Metropolis dynamics of a binary source with two bits of memory

A doubly infinite stationary sequence of bits continues with a 1 after 00, 01, 10 and 11 with probabilities 1/2, 1/3, 1/4 and 3/4. Each site flips at the rate min(1, new probability/old probability). Bound the generator's gap Δ in equilibrium.

All bounds are rounded outwards (lower ones down, upper ones up), and the certificate's g − Σa is rounded down. The percentage width comes from the printed bounds.

Minus the generator is H = Σhᵢ, where hᵢ flips site i (the dot), and is a projector times the sum g of its two rates:
context | 0 → 1 | 1 → 0 | g
00·00 | 1 | 1/2 | 3/2
00·01 10·00 | 2/3 | 1 | 5/3
00·10 01·00 | 1/4 | 1 | 5/4
00·11 11·00 | 1 | 2/3 | 5/3
01·01 10·10 | 1/12 | 1 | 13/12
01·10 | 9/16 | 1 | 25/16
01·11 11·10 | 1 | 8/27 | 35/27
10·01 | 2/9 | 1 | 11/9
10·11 11·01 | 1/2 | 1 | 3/2
11·11 | 1 | 4/81 | 85/81

Path coupling gives Δ ≥ κ if a one-site difference between two copies always heals faster, by κ, than it spreads. It spreads to a neighbour at the difference of that neighbour's two flip rates. The worst contexts, one for each net rate:
context | healing rate | spreading rates at offsets −2,−1,1,2 | net
0001·1110 | 35/27 | 3/4, 1/3, 77/81, 19/27 | −467/324
0001·0100 | 13/12 | 3/4, 1/2, 11/12, 1/2 | −19/12
0011·1110 | 85/81 | 1/3, 19/27, 77/81, 19/27 | −133/81
0111·1111 | 85/81 | 19/27, 77/81, 77/81, 20/81 | −146/81
0111·1110 | 85/81 | 19/27, 77/81, 77/81, 19/27 | −61/27
So it fails.

On 2 free sites (in parentheses) between fixed ones, the slowest blocks of H are
00(00,01,10,11)00: [[8,−4,−4,0], [−2,3,0,−1], [−2,0,3,−1], [0,−4,−4,8]]/4, eigenvalues 0, 3/4, 2, 11/4
00(00,01,10,11)01 (and 1 more with this spectrum): [[20,−8,−12,0], [−12,15,0,−3], [−6,0,7,−1], [0,−12,−12,24]]/12, characteristic polynomial x(12x − 23)(12x² − 43x + 29), eigenvalues 0, (43 − √457)/24, 23/12, (43 + √457)/24
01(00,01,10,11)10: [[18,−9,−9,0], [−108,216,0,−108], [−108,0,216,−108], [0,−32,−32,64]]/108, characteristic polynomial x(x − 2)(162x² − 447x + 139), eigenvalues 0, 0.357, 2, 2.40
01(00,01,10,11)11 (and 1 more with this spectrum): [[189,−162,−27,0], [−324,648,0,−324], [−324,0,648,−324], [0,−96,−16,112]]/324, characteristic polynomial x(x − 2)(972x² − 2847x + 1099), eigenvalues 0, 0.457, 2, 2.47
11(00,01,10,11)11: [[162,−81,−81,0], [−162,324,0,−162], [−162,0,324,−162], [0,−8,−8,16]]/162, characteristic polynomial x(x − 2)(81x² − 251x + 97), eigenvalues 0, 0.453, 2, 2.65

On 3 free sites, the slowest blocks of H are
01(000,001,010,011,100,101,110,111)11 (and 1 more with this spectrum): [[1908,−1296,−288,0,−324,0,0,0], [−864,1620,0,−648,0,−108,0,0], [−1296,0,3321,−1296,0,0,−729,0], [0,−1296,−384,2976,0,0,0,−1296], [−1296,0,0,0,2592,−648,−648,0], [0,−1296,0,0,−1296,3888,0,−1296], [0,0,−1296,0,−1296,0,3888,−1296], [0,0,0,−384,0,−64,−64,512]]/1296, eigenvalues 0, 0.401, 1.30, 1.96, 2.04, …
11(000,001,010,011,100,101,110,111)11: [[360,−162,−36,0,−162,0,0,0], [−108,270,0,−81,0,−81,0,0], [−162,0,486,−162,0,0,−162,0], [0,−162,−48,372,0,0,0,−162], [−108,0,0,0,270,−81,−81,0], [0,−162,0,0,−162,486,0,−162], [0,0,−48,0,−162,0,372,−162], [0,0,0,−8,0,−8,−8,24]]/162, eigenvalues 0, 0.356, 1.21, 2.03, 2.46, …

A short certificate, checked exactly, is M = 0.5{h₁,h₂} + 0.5{h₂,h₃} + {h₁,h₃} + ΣᵢΣ_P aᵢ(P) g(P) Pᵢ ≥ 0, where h = Σg(P) P, with one projector P for each context:
context | g | a₁, a₂, a₃ | g − Σa
00·00 | 3/2 | 0.4, 0.55, 0.41 | 0.14
00·01 | 5/3 | 0.3, 0.1, 1.12 | 0.146
00·10 | 5/4 | 0.3, 0.1, 0.71 | 0.14
00·11 | 5/3 | 0.2, 0.5, 0.82 | 0.146
01·00 | 5/4 | 0.75, 0.1, 0.26 | 0.14
01·01 | 13/12 | 0.3, 0.98, −0.34 | 0.143
01·10 | 25/16 | 0.85, −0.35, 0.92 | 0.1425
01·11 | 35/27 | 0.5, 0.25, 0.4 | 0.146
10·00 | 5/3 | 1.15, 0.1, 0.27 | 0.146
10·01 | 11/9 | 0.2, 0.8, 0.08 | 0.142
10·10 | 13/12 | −0.34, 1, 0.28 | 0.143
10·11 | 3/2 | 0, 0.6, 0.76 | 0.14
11·00 | 5/3 | 0.85, 0.5, 0.17 | 0.146
11·01 | 3/2 | 0.75, 0.61, 0 | 0.14
11·10 | 35/27 | 0.43, 0.26, 0.46 | 0.146
11·11 | 85/81 | 0.1, 0.7, 0.1 | 0.149
The anticommutators have total weight 1 at each distance up to 2, as in H², and farther terms commute and have products ≥ 0. So the translates of M add up to at most H² − 0.14H, and Δ ≥ 0.14.

The transfer matrix on 00, 01, 10, 11 is [[6,6,0,0], [0,0,8,4], [9,3,0,0], [0,0,3,9]]/12. From (x − 1)(48x³ − 12x² − 2x − 5) = 0 its top eigenvalue is 1, with left vector (9, 6, 6, 8) and right (1, 1, 1, 1). So P(000) = 9/58, P(001) = 9/58, P(010) = 4/29, P(011) = 2/29, P(100) = 9/58, P(101) = 3/58, P(110) = 2/29, P(111) = 6/29.

Upper bounds. A test function Σₓe^(ikx)uₓ gives Δ ≤ f/S, its Dirichlet form over its variance, per site. Below, [w] is 1 where the string w occurs and 0 elsewhere. For u = [111] at k = 0, f sums probability × rate × |change|² over one direction of each move that contributes: 00(1→0)11 9/232 × 2/3 × 1; 10(1→0)11 3/232 × 1 × 1; 01(1→0)10 3/232 × 1 × 1; 01(1→0)11 9/232 × 8/27 × 4; 11(1→0)00 9/232 × 2/3 × 1; 11(1→0)01 3/232 × 1 × 1; 11(1→0)10 9/232 × 8/27 × 4; 11(1→0)11 27/232 × 4/81 × 9. S is the Fourier sum of the covariances at all distances, and both come from unrounded values. The best few distinct bounds from each length of string, with k the best multiple of π/2 or π/3 for each u:
u | mean | covariance at distance 0, 1, … | k | S | f | Δ ≤
[0] | 15/29 | 210/841, 36/841, 43/1682 | 0 | 0.5267 | 22/87 | 0.481
[00] | 9/29 | 180/841, 99/1682, −63/3364 | 2π/3 | 0.206 | 49/232 | 1.03
[11] | 8/29 | 168/841, 110/841, 133/1682 | 0 | 0.8551 | 97/348 | 0.326
[010] | 4/29 | 100/841, −16/841, 10/2523 | 2π/3 | 492/2987 | 59/348 | 1.03
[111] | 6/29 | 138/841, 189/1682, 495/6728 | 0 | 0.757 | 163/696 | 0.310
[1111] | 9/58 | 441/3364, 621/6728, 0.0632, 0.0414 | 0 | 0.649 | 143/696 | 0.317
Optimizing u on 3, 4, 5, 7, 9 sites (4, 8, 16, 64, 256 parameters, 0.7 s) gives Δ ≤ 0.288, 0.273, 0.270, 0.267, 0.266 at k = 0.

Lower bounds. Let εₘ be the least nonzero level of m consecutive terms with the worst fixed boundary. Terms more than 2 apart commute, so their products are ≥ 0, and ‖h‖ ≤ 5/3. Squaring the block and adding its translates, as Knabe did, then gives Δ ≥ (mεₘ − 2² × 5/3)/(m − 2), which no length below makes positive. More flexibly, a semidefinite program makes Σᵢⱼhᵢhⱼ/(m − |i − j|) − γΣhᵢ/m + Y⊗1 − 1⊗Y ≥ 0 on the block, where Y acts on the excited states of m − 1 terms, within each class of strings that they connect. Over all translates Y cancels and only distant products are missing, so H² ≥ γH and Δ ≥ γ.
m | largest matrix | εₘ ≥ | that boundary | unknowns in Y | γ | seconds
3 | 8 | 0.3559 | 11…11 | 96 | 0.167 | 0.1
4 | 16 | 0.3131 | 11…11 | 448 | 0.208 | 0.2
5 | 32 | 0.2862 | 11…11 | 1920 | 0.228 | 3
6 | 64 | 0.2714 | 11…11 | 7936 | 0.242 | 66
7 | 128 | 0.2633 | 11…11 | – | not run | 0.1
8 | 256 | 0.2588 | 11…11 | – | not run | 0.5

What mattered at m = 5. Each version of that inequality is limited by a worst block state (uncertified), whose products at distance 0, 1, … add up to about the best γ, in units of its energy.
version | % of its energy in the leading contexts | products by distance | γ
Y = 0 | 11·11: 23, 01·11: 17, 11·10: 17, 10·11: 13, the rest: 30 | 1.3223, −0.9812, −0.3336, 0.0139, 0.0022 | 0.0236
no products beyond distance 2 | 11·11: 54, 10·11: 11, 11·01: 11, 01·11: 7, the rest: 17 | 1.236, −0.903, −0.163 | 0.170
full | 11·11: 40, 10·11: 11, 11·01: 11, 01·11: 11, the rest: 27 | 1.287, −0.853, −0.245, 0.027, 0.012 | 0.228

So 0.242 ≤ Δ ≤ 0.266, a width of 9.0% of the upper bound.